CH₃ torsion in 2-methoxypyrrole: the A–E splitting

The CH₃ group of 2-methoxypyrrole (SMILES COc1ccc[nH]1), with the dihedral N–C–O–C near 175°, turns about its C–O bond. In cm⁻¹, on 2π-periodic functions,

H = −5.37 d²/dφ² + V, V = 1073(1 − cos 3φ)/2 − 124(1 − cos 6φ)/2.

V was fitted to MP2/def2-TZVP energies along a relaxed scan, and F = 5.37 comes from the reduced moment of inertia; the rounded numbers define H.

H mixes the waves exp(imφ) only within a class of m modulo 3. Let E_A and E_E be the lowest levels for m ≡ 0 and m ≡ 1, and bound δ = E_E − E_A. All claims are about this model, not about experiment.

Bounds, including derived ones, are rounded outwards (lower ones down, upper ones up). Widths, ratios and the difference of two Ritz values come from the printed numbers.

With c = cos 3φ, V = 412.5 − 536.5c + 124c² ≥ 0. The positive function exp(bc) has local energy Hψ/ψ = V + 48.33(bc − b²(1 − c²)). At b = 1.7 that is 272.8263 − 454.339c + 263.6737c², least at c = 0.862, so by Barta's inequality both levels are at least 77.10.

In plane waves the diagonal is 5.37m² + 474.5, and m is coupled to m ± 3 by −268.25 and to m ± 6 by 31. For E_E keep the 5 waves m = −5, −2, 1, 4, 7, whose diagonal entries are 608.75, 495.98, 479.87, 560.42, 737.63. The lowest eigenvector of this block is about (0.256, 0.569, 0.648, 0.414, 0.141), and gives E_E ≤ 92.0.

Since V ≥ 0 and E_E ≤ 92, on the omitted waves H − E_E is at least the diagonal matrix 5.37m² − 92, which is 251.68 at m = −8, 445 at m = 10, 557.77 at m = −11 and 815.53 at m = 13, and larger beyond. Eliminating them (a Schur complement) therefore takes at most Σₘ H_am H_mb/(5.37m² − 92) from the block, as a matrix in a and b. The corners lose 268.25²/251.68 + 31²/557.77 = 287.63 at m = −5 and 268.25²/445 + 31²/815.53 = 162.88 at m = 7; the off-diagonal entries beside them lose −33.0 and −18.7, and the diagonal loses 3.82 at m = −2 and 2.16 at m = 4. With 67.2 subtracted from its diagonal, the lowered block has the positive pivots 253.9, 207.1, 131.8, 76.70, 5.0. So E_E ≥ 67.2.

Keeping more waves of least |m| in each class gives (fewer than 3 do not bound δ, and are left out):

waves | E_A | E_E | δ | width/final δ | time
3 | [−701, 133] | ≤ 136.9 | no bound | – | 5 ms
5 | [78.4, 90.6] | [67.2, 92.0] | [−24, 14] | 980000 | 20 ms
7 | [86.53, 86.72] | [86.39, 86.84] | [−0.33, 0.31] | 17000 | 30 ms
9 | [86.620913, 86.621001] | [86.6203, 86.6220] | [−0.0008, 0.0011] | 49 | 50 ms
11 | [86.620933, 86.620978] | [86.620970, 86.621022] | [−0.8×10⁻⁵, 8.9×10⁻⁵] | 2.5 | 70 ms
13 | [86.62094338, 86.62094402] | [86.6209817, 86.6209836] | [3.76×10⁻⁵, 4.03×10⁻⁵] | 0.070 | 100 ms
15 | [86.62094350076, 86.62094350085] | [86.6209820931, 86.6209820953] | [3.85922×10⁻⁵, 3.85946×10⁻⁵] | 6.2×10⁻⁵ | 100 ms

With 3 waves the omitted floor, 134.25 at |m| = 5, is not above the rounded upper bound 136.9, so E_E has no Schur bound. Barta's bound misses E_A by 9.5, or 250000 times δ, and the Schur bound overtakes it with 5 waves. The two levels' brackets separate with 13 waves. The difference of two Ritz values is no bound: with 9 waves it is 0.0010. For 2-methoxypyrrole the splitting is 1.1569 to 1.1571 MHz, 7.19×10⁻⁶ of the free rotor's value 5.37 cm⁻¹.

Changing one thing at a time:

change | waves | E_A | δ | lower end/3.85922×10⁻⁵
CD₃ (F = 2.77) | 21 | [61.767, 61.768] | [3.637×10⁻⁸, 3.638×10⁻⁸] | 0.000942
CT₃ (F = 1.91) | 25 | [51.099, 51.100] | [2.407×10⁻¹⁰, 2.408×10⁻¹⁰] | 6.24×10⁻⁶
cos 6φ term dropped | 17 | [110.75, 110.76] | [1.47046×10⁻⁵, 1.47061×10⁻⁵] | 0.381
coefficient 1073 lowered to 910 | 15 | [75.639, 75.640] | [0.0001569, 0.0001570] | 4.07
coefficient 1073 raised to 1200 | 17 | [94.429, 94.430] | [1.382×10⁻⁵, 1.383×10⁻⁵] | 0.358

Without the term in cos 6φ H is Mathieu's operator with q = 1073/48.33 ≈ 22.2015. The deep-well formula 289.98·√(2/π)·q^(3/4)·exp(−4√q) gives 1.544×10⁻⁵, which is 1.05 times the certified 1.47046×10⁻⁵.

Gaps and ratios use the printed bounds unless stated. Intermediate decimals and uncertified values are each rounded from full precision. The final splitting is the row with 15 waves.